Ground state of a quantum graph with two independent loops and six Dirichlet ends

The wires are AB, BC, BE, CD, CF, FG, FI, GH, GJ, HK, IK, KL, KM, LM, DO, DO, HO, IO, LO, MO of length 1. On each, the Hamiltonian is −d²/dx². At an end marked O, ψ = 0. At the vertices A to M, ψ is continuous and its outgoing slopes add up to zero. Bound the lowest level λ₁.

Bounds are rounded outwards (lower ones down, upper ones up), and the tabulated energies are rounded up. Gaps come from the printed bounds.

The total length is 20, and cutting AB, BC, BE or GJ would isolate a part from O, so rearrangement onto an interval with one free end gives λ₁ ≥ π²/1600 ≥ 0.00616.

The torsion function w solves −w″ = 1. Its vertex values, named after the vertices, obey Σ(own − neighbour's)/ℓ = Σℓ/2, summed over a vertex's wires, of lengths ℓ:

2A − 2B = 1
−2A + 6B − 2C − 2E = 3
−2B + 6C − 2D − 2F = 3
−2C + 6D = 3
−2B + 2E = 1
−2C + 6F − 2G − 2I = 3
−2F + 6G − 2H − 2J = 3
−2G + 6H − 2K = 3
−2F + 6I − 2K = 3
−2G + 2J = 1
−H − I + 4K − L − M = 2
−2K + 6L − 2M = 3
−2K − 2L + 6M = 3

So (A, B, C, D, E, F, G, H, I, J, K, L, M) = (18, 17, 12, 5, 18, 11, 11, 7, 7, 12, 7, 5, 5)/2.

wire | ℓ | w, with x from the first end | maximum | ∫w | ∫w²
AB | 1 | 9 − x²/2 | 9 at A | 53/6 | 78.05
BC | 1 | 17/2 − 2x − x²/2 | 17/2 at B | 22/3 | 54.30
BE | 1 | 17/2 + x − x²/2 | 9 at E | 53/6 | 78.05
CD | 1 | 6 − 3x − x²/2 | 6 at C | 13/3 | 19.80
CF | 1 | 6 − x²/2 | 6 at C | 35/6 | 34.05
FG | 1 | 11/2 + x/2 − x²/2 | 45/8 at x = 1/2 | 67/12 | 31.18
FI | 1 | 11/2 − 3x/2 − x²/2 | 11/2 at F | 55/12 | 21.34
GH | 1 | 11/2 − 3x/2 − x²/2 | 11/2 at G | 55/12 | 21.34
GJ | 1 | 11/2 + x − x²/2 | 6 at J | 35/6 | 34.05
HK | 1 | 7/2 + x/2 − x²/2 | 29/8 at x = 1/2 | 43/12 | 12.84
IK | 1 | 7/2 + x/2 − x²/2 | 29/8 at x = 1/2 | 43/12 | 12.84
KL | 1 | 7/2 − x/2 − x²/2 | 7/2 at K | 37/12 | 9.59
KM | 1 | 7/2 − x/2 − x²/2 | 7/2 at K | 37/12 | 9.59
LM | 1 | 5/2 + x/2 − x²/2 | 21/8 at x = 1/2 | 31/12 | 6.68
DO | 1 | 5/2 − 2x − x²/2 | 5/2 at D | 4/3 | 2.30
DO | 1 | 5/2 − 2x − x²/2 | 5/2 at D | 4/3 | 2.30
HO | 1 | 7/2 − 3x − x²/2 | 7/2 at H | 11/6 | 4.38
IO | 1 | 7/2 − 3x − x²/2 | 7/2 at I | 11/6 | 4.38
LO | 1 | 5/2 − 2x − x²/2 | 5/2 at L | 4/3 | 2.30
MO | 1 | 5/2 − 2x − x²/2 | 5/2 at M | 4/3 | 2.30

For a positive function, the least value of −w″/w is a lower bound (Barta), so λ₁ ≥ 1/max w ≥ 0.1111. As a trial state, w gives λ₁ ≤ ∫w/∫w² ≈ 80.67/441.7, at most 0.1827.

Grounding one more vertex (ψ = 0 there) gives a lowest level of at most λ₂. The new torsion function peaks at 5.092 for A, 4.683 for B, 4 for C, 7.316 for D, 5.092 for E, 57/10 for F, 7.288 for G, 8.139 for H, 7.733 for I, 81/10 for J, 8.236 for K, 8.735 for L and 8.735 for M. With C grounded it has A = 3, B = 5/2, D = 1/2, E = 3, F = 53/22, G = 7/2, H = 57/22, I = 49/22, J = 4, K = 61/22, L = 47/22, M = 47/22 and peaks at J, so Barta gives λ₂ ≥ 0.250.

With more digits, the energy of w is 80.667/441.67 ≈ 0.18264, and its variance is 20/441.67 − 0.18264² ≈ 0.011925. Temple's bound is 0.18264 − 0.011925/(0.25 − 0.18264), so λ₁ ≥ 0.0056, no better than Barta's 0.1111. Each further step solves −v″ = w and replaces w by v. The table gives its energy and variance, and Temple's bound both with λ₂ ≥ 0.25 and with λ₂ ≥ 0.37, which an exact count of levels proves.

step | upper | variance | lower, with 0.25 | with 0.37 | smaller gap/upper | time so far
1 | 0.182642 | 0.011925 | 0.0056 | 0.1189 | 35% | <1 ms
2 | 0.16371 | 0.000845 | 0.1539 | 0.1596 | 2.5% | 3 ms
3 | 0.160694 | 0.0001434 | 0.15908 | 0.16000 | 0.43% | 5 ms
4 | 0.16015 | 2.62×10⁻⁵ | 0.15985 | 0.16002 | 0.081% | 8 ms